Magnetization steps of spins 3/2 on a polyhedron of 14 triangles and 3 quadrilaterals

All 12 sites have spin s = 3/2. H = Σ J Sᵢ·Sⱼ over 27 bonds:
J = 1 on the path 1–2–…–12, 1–3, 1–5, 2–6, 4–6, 4–8, 4–9, 5–7, 5–9, 6–8, 7–9, 7–11, 7–12, 8–10, 8–12, 9–11, 10–12
Bound the lowest energy E(S) of each total spin. With M the total Sᶻ, which M are provably the ground state's in H − hM?

Bounds on E(S) are rounded outwards (lower ones down, upper ones up), and the largest ε is rounded up. Gaps, steps and percentages come from the printed numbers.

The polarized state has E(18) = 27×2.25 = 60.75. A magnon Σ uᵢS⁻ᵢ lowers this by ε if εuᵢ = Σⱼ J sⱼ(uᵢ − uⱼ). Here Σⱼ J sⱼ is 4.5 on {1,2,3}, 7.5 on {4,5,6}, 9 on {7,8,9} and 6 on {10,11,12}, which leads to ε(ε − 9)²(ε³ − 15ε² + (117/2)ε − 54)(ε³ − 24ε² + 180ε − 3429/8)² = 0. The largest ε is the top root of ε³ − 24ε² + 180ε − 3429/8, just under 11.9032 (2-fold). With each spin split into 2s spins 1/2, magnons are bosons whose hard cores and SᶻSᶻ repulsion (J > 0) only raise the energy, so E(18 − k) ≥ 60.75 − 11.9032k, and ε is the saturation field.

For S = 16, split H − 11.5M into solvable pieces, whose minima add up to a lower bound. S(A) sums the spins on the sites A, and a ⊗ b → c gives the sizes of two spins and of their sum. M′ is a piece's own M:
  S₁·S₅ − 3M′ is least at 3/2 ⊗ 3/2 → 2: −0.75 − 3×2 = −6.75; likewise S₂·S₆ and S₃·S₄
  0.5 S(1,2,3)² − 8.5M′ is least at spin 9/2: 0.5×24.75 − 8.5×(9/2) = −25.875
  0.5 S(4,5,6)² − 5M′ is least at spin 9/2: 0.5×24.75 − 5×(9/2) = −10.125
  0.5 S(4,8,9)² − 3.5M′ is least at spin 5/2: 0.5×8.75 − 3.5×(5/2) = −4.375; likewise S(5,7,9)² and S(6,7,8)²
  0.5 S(7,11,12)² − 4.5M′ is least at spin 7/2: 0.5×15.75 − 4.5×(7/2) = −7.875; likewise S(8,10,12)² and S(9,10,11)²
The pieces' fields total 8.5 + 3 = 11.5 on 1, 2, 3; 5 + 3.5 + 3 = 11.5 on 4, 5, 6; 4.5 + 2×3.5 = 11.5 on 7, 8, 9; 2×4.5 = 9 on 10, 11, 12. The field missing on single spins costs at most 3×2.5×(3/2) = 11.25. Subtract the squares' s(s+1) terms, 45. The sum is −3×6.75 − 25.875 − 10.125 − 3×4.375 − 3×7.875 − 11.25 − 45 = −149.25, so at M = S, E(S) ≥ −149.25 + 11.5S.

A moment bound minimizes ⟨H⟩ requiring only ⟨O†O⟩ ≥ 0 for spin polynomials O of a given degree, and that S² acts as S(S+1) in the moments used. From degree 2 it also uses two facts about a sector's lowest state: ⟨[H, Sᵢ·Sⱼ×Sₖ]⟩ = 0, and ⟨[O, [H, O]]⟩ ≥ 0 for O = Σ c Sᵢ·Sⱼ. At S = 16 the sizes are 16 (<0.1 s) and 426 (0.7 s) moments. Certified bounds on E(S), with the pieces retuned for each S:
S | multiplets | magnons ≥ | pieces ≥ | degree 1 ≥ | degree 2 ≥ | trial ≤
17 | 11 | 48.84 | 47.50 | 28.26 | 48.75 | 48.85
16 | 66 | 36.94 | 34.91 | 18.39 | 37.71 | 37.91
15 | 286 | 25.04 | 23.47 | 9.24 | 27.59 | 27.90
14 | 989 | 13.13 | 13.25 | 0.78 | 18.33 | 18.77
13 | 2871 | 1.23 | 4.25 | −7.03 | 9.89 | 10.46
12 | 7216 | −10.67 | −3.75 | −14.21 | 2.20 | 2.88
11 | 16,016 | −22.58 | −10.75 | −20.79 | −4.79 | −4.00
10 | 31,812 | −34.48 | −17.75 | −26.78 | −11.12 | −10.25
9 | 57,068 | −46.38 | −23.75 | −32.19 | −16.81 | −15.89
8 | 93,016 | −58.29 | −29.25 | −37.04 | −21.91 | −20.96
7 | 138,216 | −70.19 | −34.25 | −41.34 | −26.41 | −25.45
6 | 187,396 | −82.09 | −39.25 | −45.08 | −30.34 | −29.39
5 | 231,308 | −94.00 | −43.25 | −48.29 | −33.71 | −32.77
4 | 258,192 | −105.90 | −46.75 | −50.95 | −36.51 | −35.60
3 | 256,816 | −117.80 | −49.75 | −53.07 | −38.75 | −37.89
2 | 220,286 | −129.71 | −52.25 | −54.66 | −40.43 | −39.62
1 | 149,226 | −141.61 | −53.25 | −55.73 | −41.53 | −40.78
0 | 52,844 | −153.51 | −53.25 | −56.26 | −42.07 | −41.38

Relative to the spectrum's width, about 60.75 + 41.38 = 102.13, the worst gaps to the trial energies are 110% for magnons (at S = 0), 12% for pieces (at S = 2), 20% for degree 1 (at S = 17) and 0.94% for degree 2 (at S = 7).

M = S is lowest wherever its trial energy − hS is below the lower bound − hS′ of every other spin S′. That proves these steps below saturation:
  M = 15 between h = 27.9 − 18.33 = 9.57 and 37.71 − 27.9 = 9.81
  M = 16 between h = 37.91 − 27.59 = 10.32 and 48.84 − 37.91 = 10.93
  M = 17 between h = 48.85 − 37.71 = 11.14 and 60.75 − 48.85 = 11.9
The widest of these, at 17/18 of the full M, spans 6.4% of the saturation field. The table leaves M = 0, 1, 2, 3, 4, 5, 6, 7, 8, 9, 10, 11, 12, 13 and 14 undecided.